Exact dimer ground states of a spin-(3/2, 3/2, ½, ½) chain with two dimers per cell

Each cell n ∈ ℤ has spins aₙ, bₙ, cₙ and dₙ of lengths 3/2, 3/2, ½ and ½ (ħ = 1), in that order. With Tₙ = aₙ + bₙ and Uₙ = cₙ + dₙ,

H = D + λV, D = Σₙ [0.5 Tₙ² + 0.5 Uₙ²], V = Σₙ [bₙ·Tₙ₊₁ + aₙ·Uₙ + 2 aₙ₊₁·Uₙ].

Singlets on these dimers have energy 0. Bracket the range −λ₋ ≤ λ ≤ λ₊ in which no state is lower.

Bounds are rounded outwards (lower ones down, upper ones up), but values after ≈ are rounded to the nearest. Percentages come from the printed bounds.

If C is a spin, or a sum of spins, outside a dimer of total spin T, and has length at most ℓ, then −r T²/2 ≤ C·T ≤ ℓ T²/2, with r = 1 for ℓ = ½ and ℓ + 1 otherwise, the triplet being the worst case. H ≥ 0 as long as each dimer's term in D pays for its terms in λV.

For λ > 0, the terms of V, grouped by dimer, obey bₙ₋₁·Tₙ ≥ −(5/2) Tₙ²/2 and (aₙ + aₙ₊₁)·Uₙ + aₙ₊₁·Uₙ ≥ −(4 + 5/2) Uₙ²/2, so λ₊ ≥ 2/13.

Any state with ⟨λV⟩ < 0 wins once |λ| > ⟨D⟩/|⟨V⟩|. Trial states that gained little or nothing are left out. As a product state that repeats every cell, couple d₁ + b₂ (spin 2) with a₂ to total spin ½, pointing up, so that ⟨d₁·a₂⟩ = −9/8, ⟨a₂·b₂⟩ = −27/8, ⟨dᶻ₁⟩ = 1/4, ⟨bᶻ₂⟩ = 3/4 and ⟨aᶻ₂⟩ = −1/2; point c₁ up. Per cell this has ⟨D⟩ = 5/4 and ⟨V⟩ = −47/16, so λ₊ ≤ 20/47 ≈ 0.4255. The best state of a finite run, with singlets elsewhere, gives λ₊ ≤ 0.3774 on c₁…b₂ (total spin 1) and 0.3162 on a₁…b₂ (1). Matrix-product states of bond dimension χ give λ₊ ≤ 1.6889/5.4903 ≤ 0.3077 (χ = 4), 1.5223/5.0484 ≤ 0.3016 (χ = 8) and 1.4986/4.9767 ≤ 0.3012 (χ = 16). Sharing each term among its copies in a cluster, equally or optimally, gives these lower bounds on λ₊:

best cluster tried of each length | equal shares | optimized | short of 0.3012 by | time
a₁…b₂ | 0.246 | 0.258 | 14% | 0.1 s
b₁…d₂ | 0.213 | 0.266 | 12% | 0.09 s
a₁…d₂ | 0.173 | 0.279 | 7.4% | 1 s
d₁…d₃ | 0.173 | 0.279 | 7.4% | 4 s

So 0.279 ≤ λ₊ ≤ 0.3012. The lower bound comes from the row a₁…d₂, and the upper from the state with χ = 16, by separate certificates that are not printed.

For λ < 0, the terms of −V, grouped by dimer, obey −bₙ₋₁·Tₙ ≥ −(3/2) Tₙ²/2 and −(aₙ + aₙ₊₁)·Uₙ − aₙ₊₁·Uₙ ≥ −(3 + 3/2) Uₙ²/2, so λ₋ ≥ 2/9.

As a product state that repeats every cell, couple d₁ + a₂ (spin 2) with b₂ to total spin ½, pointing up, so that ⟨d₁·b₂⟩ = −9/8, ⟨a₂·b₂⟩ = −27/8, ⟨dᶻ₁⟩ = 1/4, ⟨aᶻ₂⟩ = 3/4 and ⟨bᶻ₂⟩ = −1/2; point c₁ up. Per cell this has ⟨D⟩ = 5/4 and ⟨V⟩ = 43/16, so λ₋ ≤ 20/43 ≈ 0.4651. Finite runs give λ₋ ≤ 0.3868 on a₁…b₂ (total spin 1). Matrix-product states give λ₋ ≤ 1.4521/4.1223 ≤ 0.3523 (χ = 4) and 1.3853/3.9774 ≤ 0.3483 (χ = 8). Clusters give these lower bounds on λ₋:

best cluster tried of each length | equal shares | optimized | short of 0.3483 by | time
a₁…b₂ | 0.320 | 0.332 | 4.7% | 0.09 s
a₁…c₂ | 0.320 | 0.332 | 4.7% | 0.2 s
a₁…d₂ | 0.217 | 0.3443 | 1.1% | 0.7 s
d₁…d₃ | 0.217 | 0.3443 | 1.1% | 4 s

So 0.3443 ≤ λ₋ ≤ 0.3483. The lower bound comes from the row a₁…d₂, and the upper from the state with χ = 8, by separate certificates that are not printed.